Delsarte–Yudin bounds for 96 axes on ℝP⁵ with the Gaussian core exp(−8r²)

N = 96 undirected axes in ℝ⁶ act as classical particles. Two at an angle θ have the distance r = sin θ. The energy E sums exp(−8r²) over all 4560 pairs, and E₀ is its minimum.

Bounds are rounded outwards (lower ones down, upper ones up). Gaps come from the printed bounds.

With t = cos²θ, a pair has f(t) = exp(8t − 8). The zonal polynomials of ℝP⁵ are P₁ = (6t − 1)/5, P₂ = (80t² − 48t + 3)/35, P₃ = (112t³ − 120t² + 30t − 1)/21, P₄ = (2304t⁴ − 3584t³ + 1680t² − 240t + 5)/165, … By the addition theorem, each structure factor S_k = 1 + (1/48) Σ_pairs P_k(t) is a sum of squares. For h = Σ c_k P_k,
E = 4608 c₀ − 48 h(1) + Σ_pairs (f − h) + 48 Σ_(k≥1) c_k S_k,
so E₀ ≥ 4608 c₀ − 48 h(1) if h ≤ f and c₁, c₂, … ≥ 0.

Where should h touch f? The uniform moments are ⟨t^j⟩ = 1/6, 1/16, 1/32, 7/384, … If S₁ to S_m vanished, a particle's 95 partners would have Σ t^j = 96⟨t^j⟩ − 1 = 15, 5, 2, 3/4, … up to j = m. Rule m, the Gauss or Radau quadrature for these sums, puts w partners at each root t of a polynomial. As f's derivatives are nonnegative, its Hermite interpolant there is an h ≤ f. Each has c_k ≥ 0, and proves E₀ ≥ 48 Σ w f. The last column is the rule's own 1 + Σ w P_(m+1)(t), which no real configuration can make negative. All entries are calculated from the unrounded t and w.
m | polynomial | t (w) | f(t) | lower bound | S_(m+1)
1 | 19t − 3 | 3/19 (95) | 0.001186 | 5.40 | −6.0
2 | t(3t − 1) | 0 (50), 1/3 (45) | 0.0003355, 0.004828 | 11.23 | −1.8
3 | 50t² − 23t + 1 | 0.049 (66.38), 0.411 (28.62) | 0.0004949, 0.009014 | 13.959 | 0.98
At m = 4, the rule has a root outside (0, 1). Rule 3 has S₅ = 2.7, S₆ = −0.80, S₇ = 1.7, S₈ = 1.0, S₉ = 1.1.

For an explicit h of degree 3, round the nodes to 0.05, 0.05, 0.4, 0.4 (doubled where h is tangent). Calculated unrounded and shown to 6 decimals, f's divided differences are
order 0: 0.0005, 0.0005, 0.00823, 0.00823
order 1: 0.004004, 0.022084, 0.065838
order 2: 0.051657, 0.125012
order 3: 0.209585
h = 0.0005 + 0.004004(t − 0.05) + 0.051657(t − 0.05)² + 0.209585(t − 0.05)²(t − 0.4)
= 0.00022 + 0.007745t − 0.053135t² + 0.209585t³
= 0.004739 + 0.045382 P₁ + 0.074996 P₂ + 0.039297 P₃.
Here f − h = (t − 0.05)²(t − 0.4)² f⁽⁴⁾(ξ)/24 ≥ 0, h(1) = 0.1644 and E₀ ≥ 13.94.

Rule 3 violates S₆ ≥ 0. Linear programs go further, with h ≤ f proved in interval arithmetic.
degree | k > 3 held at S_k ≈ 0 | nearest shells t (w) with w ≥ 0.01, uncertified | lower bound | next S_k ≤ −0.002 (k ≤ 16) | seconds
6 | 6 | 0 (18.31), 0.075 (49.88), 0.419 (26.82) | 14.135 | – | 0.04

The best of 1000 numerical descents has, numerically, 96 inequivalent sites, with t from 0 to 0.531. Its verified energy gives 14.135 ≤ E₀ ≤ 14.747. Relative to the upper bound, the gap is 63% at degree 1, 24% at 2, 5.3% at 3 and 4.1% at 6.

Of the remaining gap of 0.612, Σ (f − h) supplies 65.0% (all shares are uncertified, and from unrounded values). Here the trial's pairs are assigned to the relaxed optimum's nearest shell in t:
r | partners, relaxed | partners, trial | share of gap
0.762 | 26.8 | 25.44 | 47.3%
0.962 | 49.9 | 37.85 | 15.7%
1.000 | 18.3 | 31.71 | 2.0%
The S_k supply 35.0%. Forbidding P_k at degree 6 adds the last column to the relative gap. A 0 means zero within the solvers' tolerance.
k | c_k | relaxed S_k | trial S_k | share of gap | loss
1 | 0.0472 | 0 | 0.00055 | 0.2% | 83%
2 | 0.0794 | 0 | 0.0020 | 1.3% | 56%
3 | 0.0430 | 0 | 0.023 | 7.7% | 17%
4 | 0 | 1.1 | 1.4 | 0% | 0
5 | 0 | 2.2 | 1.5 | 0% | 0
6 | 0.00530 | 0 | 0.62 | 25.8% | 1.2%

No slack term can exceed the gap, so a ground state has every r ≥ 0.17 (by interval bounds on the last f − h; the trial's least is 0.685) and S₁ ≤ 0.612/(48c₁) ≤ 0.28.